Ground-state bootstrap of a Kerr oscillator with one- and four-photon driving

A bosonic mode a has, with no cut-off on the number of quanta,
  H = 0.25a†³a³ − 0.5a†²a² − 6a†a − (a† + a) − 0.1(a†⁴ + a⁴).
Bound its lowest eigenvalue E₀ on both sides.

Bounds, including derived ones, are rounded outwards (lower ones down, upper ones up). Widths and growth factors come from the printed numbers, and keep two significant digits.

Means are taken in a ground state, averaged over complex conjugation, so they are real. The equation of motion is
  [a, H] = 0.75a†²a³ − 0.4a†³ − a†a² − 6a − 1
For y(m, n) = ⟨a†ᵐaⁿ⟩, stationarity is the recursion
  0.75(m − n) y(m + 2, n + 2) + 0.4n y(m + 3, n − 1) + 0.25(m − n)(3m + 3n − 7) y(m + 1, n + 1) − 0.4m y(m − 1, n + 3) + 0.6n(n − 1) y(m + 2, n − 2) + 0.25(m − n)(m² + mn + n² − 5m − 5n − 20) y(m, n) − 0.6m(m − 1) y(m − 2, n + 2) + n y(m, n − 1) − m y(m − 1, n) + 0.4n(n − 2)(n − 1) y(m + 1, n − 3) − 0.4m(m − 2)(m − 1) y(m − 3, n + 1) + 0.1n(n − 3)(n − 2)(n − 1) y(m, n − 4) − 0.1m(m − 3)(m − 2)(m − 1) y(m − 4, n) = 0
Some of its first cases, as ⟨[O, H]⟩ = 0, are
  O = a: 0.75⟨a†²a³⟩ − 0.4⟨a³⟩ − ⟨a†a²⟩ − 6⟨a⟩ − 1 = 0
  O = a²: 1.5⟨a†²a⁴⟩ − 1.3⟨a†a³⟩ − 14.2⟨a²⟩ − 2⟨a⟩ = 0
  O = a†a²: 0.75⟨a†³a⁴⟩ + 0.4⟨a⁵⟩ − 0.8⟨a†a⁴⟩ + 0.5⟨a†²a³⟩ − 1.2⟨a³⟩ − 7⟨a†a²⟩ + ⟨a²⟩ − 2⟨a†a⟩ = 0
  O = a³: 2.25⟨a†²a⁵⟩ + 1.5⟨a†a⁴⟩ − 1.2⟨a†²a³⟩ − 19.5⟨a³⟩ − 3.6⟨a†a²⟩ − 3⟨a²⟩ − 2.4⟨a⟩ = 0
No operator lowers the ground energy, so ⟨O†[H, O]⟩ ≥ 0:
  O = a: −0.75⟨a†³a³⟩ + 0.4⟨a⁴⟩ + ⟨a†²a²⟩ + 6⟨a†a⟩ + ⟨a⟩ ≥ 0
  O = a†: 0.75⟨a†³a³⟩ − 0.4⟨a⁴⟩ + 1.25⟨a†²a²⟩ − 8⟨a†a⟩ − ⟨a⟩ − 6 ≥ 0
  O = a†a: 1.6⟨a⁴⟩ + ⟨a⟩ ≥ 0
  O = a²: −1.5⟨a†⁴a⁴⟩ + 0.8⟨a†a⁵⟩ + 0.5⟨a†³a³⟩ + 1.2⟨a⁴⟩ + 13⟨a†²a²⟩ + 2⟨a†a²⟩ ≥ 0
  O = a†²: 1.5⟨a†⁴a⁴⟩ − 0.8⟨a†a⁵⟩ + 11.5⟨a†³a³⟩ − 2.8⟨a⁴⟩ + 2⟨a†²a²⟩ − 2⟨a†a²⟩ − 55⟨a†a⟩ − 4⟨a⟩ − 26 ≥ 0

For a short certificate, H equals −32 + v†Gv, where the positive pivots of G's Gaussian elimination show that it is a sum of squares:
  v = (a³, a†a², a†a, a, a†, 1), G = [0.031, 0, 0, −0.0102, −0.1, 0; 0, 0.219, 0, −0.798, 0.0102, −0.382; 0, 0, 0.877, 0.414, −0.032, −5.17; −0.0102, −0.798, 0.414, 3.121, −0.0102, −1.1; −0.1, 0.0102, −0.032, −0.0102, 0.342, 0.132; 0, −0.382, −5.17, −1.1, 0.132, 31.658], pivots ≈ 0.031, 0.22, 0.88, 0.014, 0.012, 0.33
So E₀ ≥ −32.

By themselves, squares O†O with O above degree 3 add nothing, since their leading terms can't cancel. They count in the rows that impose both ⟨O†O⟩ ≥ 0 and ⟨O†[H, O]⟩ ≥ 0. The table has the least and greatest ⟨H⟩ that the constraints allow, for all O up to a degree, from exactly checked semidefinite duals. The width between them is relative to 5.06, the best upper bound's gain over the best coherent state, whose energy is about −23.201.

constraints | free moments | lower | upper | width | seconds
squares only | 15 | −28.57 | none | — | 0.02
both, degree 3 | 19 | −28.56 | −12.27 | 3.2 | 0.08
both, degree 4 | 24 | −28.290 | −15.32 | 2.6 | 0.1
both, degree 5 | 29 | −28.2682 | −27.54 | 0.14 | 0.3
both, degree 6 | 34 | −28.26492329 | −28.241 | 0.0047 | 0.7
both, degree 7 | 39 | −28.26492314 | −28.26492312 | 4.0×10⁻⁹ | 1

A trial state with 70 oscillator states gives E₀ ≤ −28.26492313. With constraints left out at degree 6, each bound's distance from the opposite end of the best interval, [−28.26492314, −28.26492313], grows by the factor in brackets:

restriction | lower | upper
O above degree 3 only annihilates | −28.303 (×2.4×10⁵) | −15.27 (×540)
O above degree 3 has at most one creation operator | −28.279 (×88000) | −18.09 (×430)
⟨O†[H, O]⟩ ≥ 0 only to degree 5, stationarity kept | −28.2649271 (×25) | −28.193 (×3.0)
⟨O†O⟩ only to degree 5 | −28.26532 (×2500) | −28.197 (×2.8)

With ⟨H⟩ at most the trial state's energy, the constraints bound other means, beside uncertified values.

mean of | certified at degree 6 | an optimum with squares only
a†a | [4.79463, 4.79465] | 4.84
a†²a² | [18.89972, 18.89979] | 19.23
a† + a | [3.60756, 3.60758] | 3.31
a†² + a² | [4.66463, 4.66465] | 4.55

The best coherent state, rounded to a = 2, gives E₀ ≤ −23.200. On the Fock states |3⟩, |4⟩, |5⟩, |6⟩, |7⟩,
  H = [−19.5, −2, 0, 0, −0.2√210; −2, −24, −√5, 0, 0; 0, −√5, −25, −√6, 0; 0, 0, −√6, −21, −√7; −0.2√210, 0, 0, −√7, −10.5],
and the vector (0.22, 0.73, 1, 0.41, 0.1) gives E₀ ≤ −27.63. The ratio ⟨a†²a²⟩/⟨a†a⟩² is in [0.8221, 0.8222], so the number distribution is narrower than Poisson's.